Branching on symmetry in a 2-RDM bound: 6 electrons in 5 orbitals of thioacetaldehyde with its C1–C2 bond stretched to 2.00 Å

Thioacetaldehyde (C₂H₄S, SMILES CC=S, with its heavy atoms numbered from the left), with its C1–C2 bond stretched from 1.48 to 2.00 Å. Its heavy atoms lie in the xy plane. Bond lengths in Å: C2–S 1.61. We keep 6 electrons in 5 atom-centred combinations of RHF/def2-SVP orbitals, and freeze the other 26. They are 1 = sp(C1→C2), 2 = sp(C2→C1), 3 = pz(C2), 4 = pz(S), 5 = p(S).

H = Σ h_pq E_pq + ½ Σ (pq|rs)(E_pq E_rs − δ_qr E_ps), where E_pq = a_p†a_q + b_p†b_q, and a and b annihilate up and down electrons. Our bounds are for this finite model, defined by these rounded integrals, with h_pq = h_qp, (pq|rs) = (qp|rs) = (rs|pq) and all others zero. All energies are in millihartree.
h11 = −1607, h22 = −2178, h33 = −2062, h44 = −1992, h55 = −1989, h12 = −202, h15 = −9, h25 = 85, h34 = −99
(11|11) = 675, (11|22) = 378, (11|33) = 291, (11|44) = 178, (11|55) = 179, (22|22) = 715, (22|33) = 568, (22|44) = 269, (22|55) = 267, (33|33) = 609, (33|44) = 291, (33|55) = 278, (44|44) = 483, (44|55) = 425, (55|55) = 476
(12|12) = 10, (13|13) = 2, (23|23) = 53, (24|24) = 2, (25|25) = 4, (34|34) = 6, (35|35) = 1, (45|45) = 27
(11|12) = −3, (11|15) = −6, (11|25) = 7, (11|34) = −4, (22|25) = 12, (22|34) = −16, (33|12) = −10, (33|15) = 1, (33|25) = 1, (33|34) = −11, (44|12) = −2, (44|15) = −1, (44|25) = −4, (55|12) = −2, (55|15) = −1, (55|25) = −4, (55|34) = −1
(12|15) = 1, (12|25) = 1, (12|34) = 1, (13|23) = 1, (14|23) = 1, (23|24) = −5, (23|35) = 1, (23|45) = −3, (24|35) = −1, (25|34) = −3

We want a narrow window on the energy E of the lowest singlet. Does symmetry help more than further positivity conditions? The variational 2-RDM (two-electron reduced density matrix) lower bound, or bootstrap, is a semidefinite program. Its unknowns are the one- and two-body moments (expectation values), and it minimizes ⟨H⟩ under conditions that the true state meets. The moments that it finds, the minimizer, need not be those of any state. They can be taken real, and averaged over spin rotations and the changes of orbitals' signs that leave H unchanged. We start with the sum rules ⟨N⟩ = 6, ⟨E_pq N⟩ = 6⟨E_pq⟩ and ⟨S²⟩ = 0, and with ⟨O†O⟩ ≥ 0 for every O that removes two electrons (the P condition), adds two (Q) or moves one (G). Our plan from the start is to branch on a symmetry. In the first step we compare that with some cheap conditions, and then we set a target for the gap. At each later step we try further conditions, going on to larger ones, up to a limit, if none gains much. We shortlist them by their results, and from that list keep the cheapest that meets the target, or else the cheapest that gains at least three quarters as much as the best.

For orbital 1, say, α1 = a1†a1, β1 = b1†b1, α1′ = 1 − α1, n1 = E11, m1 = 2 − n1, q1 = n1 − 1, S1 is its spin, and z1 and s1 project on zero and single occupation. A configuration lists the number of electrons in each orbital. The upper bound comes from a trial state, here the lowest singlet eigenvector, at −7606.871. Its main configurations, with their weights rounded down, are 11112 43.0%, 11022 13.6%, 02112 11.9%, 20112 9.4%, 02022 5.4%, 11202 5.2%. Numbers are computed in floating point unless they are called proved. Proved bounds are rounded outwards. Unproved energies and gains can be off by 1 in their last digit, as we round them so that they add up. Working uses the printed numbers, an expectation value given without working uses the unrounded moments, and a 0 may be a small number rounded.

Step 1. P, Q and G give −7609.643, which leaves a gap of 2.772. We show a few of the moments, rounded, in units of 10⁻⁴. We mostly pick ones that differ a lot from the trial state's, or that a test below depends on.
moment | meaning | trial state | minimizer
s3 | pz(C2) singly occupied | 6776 | 6849
s4 | pz(S) singly occupied | 6776 | 6819
S1·S4 | spin correlation of sp(C1→C2) and pz(S) | 274 | 429
S2·S3 | spin correlation of sp(C2→C1) and pz(C2) | 278 | 434
S2·S4 | spin correlation of sp(C2→C1) and pz(S) | −304 | −451
E32² | a pair from sp(C2→C1) to pz(C2) | −108 | −148
E32E42 | electrons from sp(C2→C1) to pz(C2) and from sp(C2→C1) to pz(S) | 81 | 268
Against the trial state, the minimizer changes the terms of H that move no electrons by −5.34. Among the others, it saves most on moving a pair from sp(C2→C1) to pz(C2) (−0.21), then two electrons from sp(C2→C1) to pz(C2) and pz(S) (−0.19), then a pair from p(S) to pz(S) (−0.12).

To find the numbered tests, we scan thousands of simple inequalities at the minimizer, and pick a few that it breaks, favouring short ones with a large estimated gain.

(1) X = q3 + q4, the electrons in pz(C2) and pz(S) less 2, takes integer values, so X² ≥ X.
⟨X⟩ = ⟨q3 + q4⟩ = −1545 + 1595 = 50
⟨X²⟩ = ⟨2 − s3 − s4 + 2 q3q4⟩ = 20000 − 6849 − 6819 + 2(−3149) = 34
⟨½X(X − 1)⟩ = ½(34) − ½(50) = −8, which is impossible. The trial state gives 5.3. Mixing in 8/13.3 ≈ 60% of the trial state would repair it, so alone it can close at most that much of the gap.

Erdahl's T2 condition is ⟨O†O + OO†⟩ ≥ 0 for any sum O of products of a creator followed by two annihilators. The three-body terms cancel. T2′ extends T2 by letting each of its two squares add its own single annihilators, on any of the same orbitals, to O. Three sets in braces give the orbitals for each of O's three factors. We can ask that a few orbitals have a positive reduced density matrix, with only the electron numbers and spins that the other orbitals can complete. Its higher moments are new unknowns, shared with any other condition on those orbitals.
A condition's cost is its number of Lagrange multipliers: one for an equation or inequality, and r(r + 1)/2 for each spin block with r rows, which makes 1000 for P, Q and G. Its least eigenvalue is that of its matrix at the current minimizer, in the moments' units, with a row for each distinct product of operators. Its gain is the rise in the bound when we add it and solve again. A density matrix has a row for each allowed state. Higher moments are chosen to make the least eigenvalue as large as possible, even where kept conditions share them.
To search for good orbitals for a type of condition, we estimate the gains of many choices, solve with up to three of the most promising, and list the best. Other candidates may just take the orbitals of a numbered test. In all we solve with 9 conditions, and list 5.
condition | cost | least eigenvalue | gain
(1) alone | 1 | – | 0.032
(1) for every choice of orbitals | 10 | – | 0.063
T2 on {1,2,5}†{3}{3,4} | 51 | −50 | 0.730
density matrix of {2,3,4} | 91 | −4.8 | 1.432
T2′ on {1,2}†{3,4}{3,4} | 139 | −51 | 0.670

Now consider symmetry. Every term of H changes the number of electrons in {3,4} by an even amount, so an eigenstate can be taken to have a definite parity there, which is that of the number of singly occupied orbitals.
{3,4} is even in the trial state, which requires −s3 + s4 = 0. The minimizer has ⟨−s3 + s4⟩ = −6849 + 6819 = −30, which shows that it mixes in the other parity.

We can add the density matrix of such a set with both parities, or branch: solve once with only its even states and once with only its odd ones, and take the lower of the two bounds.
orbitals | both parities | even | odd | gain
{3,4} | −7609.611 | −7609.289 | −7486.471 | 0.354
As planned, we branch on {3,4}, which gains less than the best of the conditions above, even though we put a low cap on their cost. The density matrix with both parities already gives 0.032 of that gain. Adding all of T1 instead, as defined below, would gain 2.254 at a cost of 875. The odd branch is already above the trial state, so only the even one needs more work, and its gap is 2.418. We set a target of 0.3. From now on, a density matrix keeps only the states that can occur in that branch.

Step 2.
moment | meaning | trial state | minimizer
q3m5 | excess electrons in pz(C2) times holes in p(S) | −262 | −226
S1·S4 | spin correlation of sp(C1→C2) and pz(S) | 274 | 402
S2·S3 | spin correlation of sp(C2→C1) and pz(C2) | 278 | 401
S3·S4 | spin correlation of pz(C2) and pz(S) | −5056 | −5124
E32² | a pair from sp(C2→C1) to pz(C2) | −108 | −168

(2) This tests the spins and occupations of sp(C2→C1), pz(C2) and pz(S) with the T2 operators u = b3†a3a4 and v = b2†a2a4, writing (u,v) for ⟨u†v + vu†⟩.
(u,u) = ⟨α3β3′α4 + α3′β3α4′⟩ = ⟨½ s3 + ⅔ S3·S4⟩ = ½(6833) + ⅔(−5124) = 0.5
(v,v) = ⟨α2β2′α4 + α2′β2α4′⟩ = ⟨½ s2 + ⅔ S2·S4⟩ = ½(6456) + ⅔(−401) ≈ 2961
(u,v) = ⟨−a2†b3†b2a3⟩ = ⟨⅔ S2·S3⟩ = ⅔(401) ≈ 267
For O = 12u − v, (O,O) = 144(0.5) + 2961 − 24(267) = −3375, which is impossible. The trial state gives 1018.

(3) An odd number of electrons in pz(C2) and pz(S) leaves a net spin. With Y = q3 + q4 − 2 m5 + 1 and T = S3 + S4, Y + 2Tz is odd, so its square is at least 1, and averaging over rotations gives 3Y² + 4T² ≥ 3.
⟨Y²⟩ = ⟨3 + 2 q3 + 2 q4 − s3 − s4 + 8 z5 + 2 q3q4 − 4 q3m5 − 4 q4m5⟩ = 30000 + 2(−1530) + 2(1566) − 6833 − 6833 + 8(8) + 2(−3131) − 4(−226) − 4(290) = 9952
⟨T²⟩ = ⟨¾ s3 + ¾ s4 + 2 S3·S4⟩ = ¾(6833) + ¾(6833) + 2(−5124) = 1.5
⟨3Y² + 4T² − 3⟩ = 3(9952) + 4(1.5) − 30000 = −138, which is impossible. The trial state gives 359. So alone it can close at most 138/497 ≈ 28% of the gap.

T1 is like T2, but for products of three annihilators. Braces limit O to some orbitals. Doublet or quartet limits O to that spin. A triangle inequality says that the probabilities of an occupation pattern on three spin orbitals and of its opposite have a nonnegative sum.
We solve with 19 conditions, and list 11.
condition | cost | least eigenvalue | gain
(3) alone | 1 | – | 0.030
density matrix of {2,3,4} | 33 | −22 | 1.080
density matrix of {3,4,5} | 33 | −1.6 | 0.042
T1 on {2,3,4} | 37 | −28 | 0.349
T2 on {1,2} | 39 | −0.07 | 0.000
quartet T2 on {2,3,4} | 45 | −24 | 0.578
T2 on {2,3}†{4}{2,3} | 46 | −23 | 0.573
(2) for every choice of orbitals | 60 | – | 0.555
T2 on {3,4}†{1,2}{1,5} | 126 | −51 | 1.014
T1 on {1,4}{1,2,4}{2,3,4} | 146 | −51 | 1.002
all triangle inequalities | 240 | −5.8 | 0.030
We keep the density matrix of {2,3,4}, and the gap falls to 1.338.

Step 3.
moment | meaning | trial state | minimizer
q2q4 | excess electrons in sp(C2→C1) times excess electrons in pz(S) | 564 | 623
S2·S4 | spin correlation of sp(C2→C1) and pz(S) | −304 | −343
S3·S5 | spin correlation of pz(C2) and p(S) | −5 | −24
E25 | an electron from p(S) to sp(C2→C1) | −2321 | −2332
E32² | a pair from sp(C2→C1) to pz(C2) | −108 | −208

(4) This tests the amplitude for moving an electron from p(S) to sp(C2→C1) with the T2 operators u = b4†a1a2, v = b4†a1a5, w = b1†a1a3 and x = b1†a2a4.
(u,u) = ⟨α1α2β4′ + α1′α2′β4⟩ = ⟨¼ + ¼ q1q2 − ¼ q1q4 − ¼ q2q4 + ⅓ S1·S2 + ⅓ S1·S4 + ⅓ S2·S4⟩ = 92
(v,v) = ⟨α1β4′α5 + α1′β4α5′⟩ = ⟨¼ + ¼ q1 − ¼ q4 − ¼ q1q4 − ¼ q1m5 + ¼ q4m5 + ⅓ S1·S4 + ⅓ S1·S5 + ⅓ S4·S5⟩ = 2107
(w,w) = ⟨α1β1′α3 + α1′β1α3′⟩ = ⟨½ s1 + ⅔ S1·S3⟩ = 3107
(x,x) = ⟨β1′α2α4 + β1α2′α4′⟩ = ⟨¼ − ¼ q1q2 − ¼ q1q4 + ¼ q2q4 + ⅓ S1·S2 + ⅓ S1·S4 + ⅓ S2·S4⟩ = 1973
(u,v) = ⟨a2†a5α1 − a2†a5β4⟩ = ⟨−⅙ E25 + ⅙ E25q1 − ⅓ E25q4 − ⅙ E15E21 − ⅙ E45E24⟩ = −442
(u,w) = ⟨−a3†b4†b1a2⟩ = ⟨−⅙ E31E42 − ⅓ E41E32⟩ = −135
(u,x) = ⟨a4†b4†b1a1⟩ = ⟨½ E41²⟩ = −53
(v,w) = ⟨−a3†b4†b1a5⟩ = ⟨−⅙ E31E45 − ⅓ E41E35⟩ = −27
(v,x) = 0
(w,x) = ⟨a2†a4†a3a1⟩ = ⟨⅙ E21E43 − ⅙ E41E23⟩ = 2176
For O = 10u + 2v + w − x, (O,O) = 100(92) + 4(2107) + 3107 + 1973 + 40(−442) + 20(−135) − 20(−53) + 4(−27) − 4(0) − 2(2176) = −1072, which is impossible. The trial state gives 551. So alone it can close at most 1072/1623 ≈ 66% of the gap.

We solve with 28 conditions, and list 12.
condition | cost | least eigenvalue | gain
(4) alone | 1 | – | 0.121
(4) with any coefficients | 10 | −11 | 0.145
density matrix of {1,2} | 15 | −2.1 | 0.063
T1 on {1,2,5} | 37 | −15 | 0.281
T2 on {1,2} | 39 | 4.7 | 0.000
quartet T2 on {1,2,4} | 45 | −9.3 | 0.067
T2′ on {1,2} | 81 | 4.7 | 0.000
T2 on {3,4}†{1,2}{1,5} | 126 | −14 | 0.124
T1 on {1,2,3,5} | 220 | −15 | 0.335
quartet T2 on {1,2,3,4}†{1,4,5}{2,4,5} | 300 | −22 | 0.442
quartet T2 on {1,2,3,4} | 300 | −28 | 0.286
T1 on {1,2,5}{1,2,5}{2,3,4,5} | 379 | −27 | 0.660
The last addition has cut the gain of T2 on {3,4}†{1,2}{1,5} from 1.014 to 0.124. We keep T1 on {1,2,5}{1,2,5}{2,3,4,5}, and the gap falls to 0.678.

Step 4.
moment | meaning | trial state | minimizer
q1q3 | excess electrons in sp(C1→C2) times excess electrons in pz(C2) | 299 | 329
q2q3 | excess electrons in sp(C2→C1) times excess electrons in pz(C2) | −571 | −611
S1·S5 | spin correlation of sp(C1→C2) and p(S) | −326 | −336
E32² | a pair from sp(C2→C1) to pz(C2) | −108 | −152
E25E51 | electrons from p(S) to sp(C2→C1) and from sp(C1→C2) to p(S) | −297 | −306
Against the trial state, the minimizer changes the terms of H that move no electrons by −0.96. Among the others, it saves most on moving a pair from sp(C2→C1) to pz(C2) (−0.23), then an electron from p(S) to sp(C2→C1) (−0.19), then a pair from p(S) to pz(S) (−0.13).

(5) This tests the amplitude for moving an electron from sp(C1→C2) to sp(C2→C1) with the T2 operators u = b5†a1a5, v = b5†a2a5 and w = b1†a1a5.
(u,u) = ⟨α1α5β5′ + α1′α5′β5⟩ = ⟨½ m5 − z5 + ⅔ S1·S5⟩ = ½(672) − 7 + ⅔(−336) = 105
(v,v) = ⟨α2α5β5′ + α2′α5′β5⟩ = ⟨½ m5 − z5 + ⅔ S2·S5⟩ = ½(672) − 7 + ⅔(−157) ≈ 224
(w,w) = ⟨α1β1′α5 + α1′β1α5′⟩ = ⟨½ s1 + ⅔ S1·S5⟩ = ½(6639) + ⅔(−336) = 3095.5
(u,v) = ⟨−a2†a1α5′ + a2†a1β5′⟩ = ⟨⅙ E21m5 − ⅓ E25E51⟩ = ⅙(310) − ⅓(−306) ≈ 154
(u,w) = ⟨−b1†b5α1 + b1†b5α5′⟩ = ⟨−½ E15n1 + ½ E15m5⟩ = −½(1173) + ½(47) = −563
(v,w) = ⟨−a2†b1†b5a1⟩ = ⟨−⅙ E25 − ⅙ E25q1 − ⅓ E15E21⟩ = −⅙(−2333) − ⅙(−746) − ⅓(3920) = −793.5
For O = 14u − 6v + w, (O,O) = 196(105) + 36(224) + 3095.5 − 168(154) + 28(−563) − 12(−793.5) = −374.5, which is impossible. The trial state gives 21.7.

We solve with 23 conditions, and list 12.
condition | cost | least eigenvalue | gain
T1 on {1,2,3} | 37 | 3.8 | 0.000
density matrix of {1,2,5} | 49 | −1.7 | 0.157
(5) for every choice of orbitals | 60 | – | 0.022
T2′ on {1,2} | 81 | 8.6 | 0.000
T1 on {2}{1,3}{1,2,4,5} | 106 | −1.2 | 0.008
density matrix of {1,2,3,4} | 154 | −1.4 | 0.529
T2 on {1,3,4}†{2,3}{3,4} | 276 | −0.34 | 0.001
quartet T2 on {1,2,4,5} | 300 | −2.2 | 0.037
quartet T2 on {1,2,3,4}†{1,4,5}{2,4,5} | 300 | −2.4 | 0.022
T2′ on {1,2,5} | 606 | −1.9 | 0.036
all of T1 | 875 | −9.2 | 0.224
T2 on {1,2,3,4,5}†{3,4}{2,3,4} | 940 | −2.9 | 0.014
We keep the density matrix of {1,2,3,4}, and the gap falls to 0.149.

That meets the target. Without branching, the same additions and the density matrix of {3,4} with both parities would leave 0.183. For comparison, the even branch would leave 0.468 with all of T1 at a cost of 875, or 0.036 with all of T2′ at a cost of 10455.

For the conditions that we kept, the Lagrange multipliers write H as a constant plus terms with nonnegative expectation values (a sum-of-squares certificate, too long to print). Rounding them and the trial state, checking in exact arithmetic and rounding the result outwards proves that the odd branch is at least −7486.472, and that −7607.020 ≤ E ≤ −7606.871.
Evaluating the certificate in the trial state shows where the remaining gap is, rounded so as to add up: 0.031 in P, 0.039 in Q, 0.054 in G, 0.017 in T1 on {1,2,5}{1,2,5}{2,3,4,5} and 0.008 in the density matrix of {1,2,3,4}. The other conditions have under 0.001 each.